How strongly can an electron–hole liquid bind?

Electrons of charge −1 and mass 1 neutralize holes of charge 1 and principal masses 10, 10 and 30, in three dimensions, with Coulomb forces, in Hartree units. Both are fermions, whose numbers of flavours (spins and valleys, electrons first) are (1, 2), (2, 8), (8, 1), (8, 4) or (12, 4). We bound e, the least energy per hole over all numbers of particles.

The ratios of lower to upper bounds come from the printed numbers, and are rounded up.

Freeze one species, and let the other, with ν flavours and density ρ, move among them. By the Lieb–Thirring inequality its kinetic energy is at least K∫ρ^(5/3), with K = 0.3(6π²/(1.456ν))^(2/3)/m, where the geometric mean mass m is 1 for electrons and 14.43 for holes. Each step is rounded to the safe side.

Baxter's inequality bounds the whole Coulomb energy by −pΣ1/Dᵢ, Dᵢ being a moving particle's distance to the nearest frozen one, and p = 3. Add and subtract μ for each moving particle. Minimizing over ρ, the well (p/r − μ)₊ around each frozen particle costs at most w/√μ, with w = (π²/2)(0.6/K)^(3/2)p³. So e ≥ −μ − w/√μ.

Flavours | (1, 2) | (2, 8) | (8, 1) | (8, 4) | (12, 4)
electrons move: K | 3.547 | 2.235 | 0.8869 | 0.8869 | 0.6769
w | 9.270 | 18.54 | 74.14 | 74.14 | 111.2
best μ | 2.78 | 4.41 | 11.1 | 11.1 | 14.6
e ≥ | −8.34 | −13.3 | −33.4 | −33.4 | −43.8
holes move: K | 0.1548 | 0.06146 | 0.2458 | 0.09757 | 0.09757
w | 1017 | 4065 | 508.2 | 2032 | 2032
best μ | 63.7 | 160 | 40.1 | 101 | 101
e ≥ | −192 | −482 | −121 | −304 | −304

Thomas–Fermi theory keeps the screening. By Teller's theorem its molecules lie above their separate atoms. For an atom of charge z, any screened potential zχ(br)/r with χ(0) = 1 gives E ≥ −1.6π(0.6/K)^(3/2)z^(5/2)I/√b − z²bJ/2, with I = ∫χ^(5/2)dy/√y and J = ∫χ′²dy. The best b turns that into −cz^(7/3)/K.

χ(y) | I, a Beta function | J | c ≤
(1 − y)², cut at 1 | B(1/2, 6) = 0.7388 | 4/3 | 2.376
(1 − y)⁵, cut at 1 | B(1/2, 27/2) = 0.4869 | 25/9 | 2.298
(1 + y)^(−1) | B(1/2, 2) = 1.3333 | 1/3 | 2.219
(1 + y)^(−6) | B(1/2, 29/2) = 0.4695 | 36/13 | 2.241

By the Lieb–Oxford inequality, exchange and correlation gain at most 1.64∫ρ^(4/3). A share x of the kinetic energy caps that at 1.64²/(4xK) for each moving particle. So e ≥ −a/(1 − x) − s/x, which at best is −(√a + √s)², with the atoms' a = 2.219/K and s = 0.6724/K. Finally, split H = (T₁ + θV) + (T₂ + (1 − θ)V) to use both kinetic energies. Bounds −A and −B go with the coupling's square, so e ≥ −θ²A − (1 − θ)²B, or −AB/(A + B) at best.

Flavours | (1, 2) | (2, 8) | (8, 1) | (8, 4) | (12, 4)
electrons move: a | 0.6256 | 0.9929 | 2.502 | 2.502 | 3.279
s | 0.1896 | 0.3009 | 0.7582 | 0.7582 | 0.9934
e ≥ | −1.51 | −2.39 | −6.02 | −6.02 | −7.89
holes move: a | 14.34 | 36.11 | 9.028 | 22.75 | 22.75
s | 4.344 | 10.95 | 2.736 | 6.892 | 6.892
e ≥ | −34.5 | −86.9 | −21.8 | −54.7 | −54.7
electrons' θ, by Teller | 0.96 | 0.97 | 0.78 | 0.90 | 0.87
e ≥, both, by Baxter | −8.00 | −13.0 | −26.2 | −30.1 | −38.3
e ≥, both, by Teller | −1.45 | −2.33 | −4.72 | −5.43 | −6.90

From above, distant excitons with a spherical 1s orbital and the direction-averaged reduced mass 90/97 give e ≤ −0.4639. Fermi seas at hole density n give tn^(2/3) − un^(1/3), or −u²/(4t) at best.

Flavours | (1, 2) | (2, 8) | (8, 1) | (8, 4) | (12, 4)
t, kinetic | 4.757 | 2.951 | 1.456 | 1.265 | 0.9950
u, exchange | 1.650 | 1.191 | 1.371 | 1.036 | 0.9775
e ≤, seas | −0.143 | −0.120 | −0.322 | −0.212 | −0.240
best lower/best upper | 3.13 | 5.03 | 10.2 | 11.8 | 14.9

So the matter is stable, and its binding is known to within a factor that runs from 3.13 to 14.9.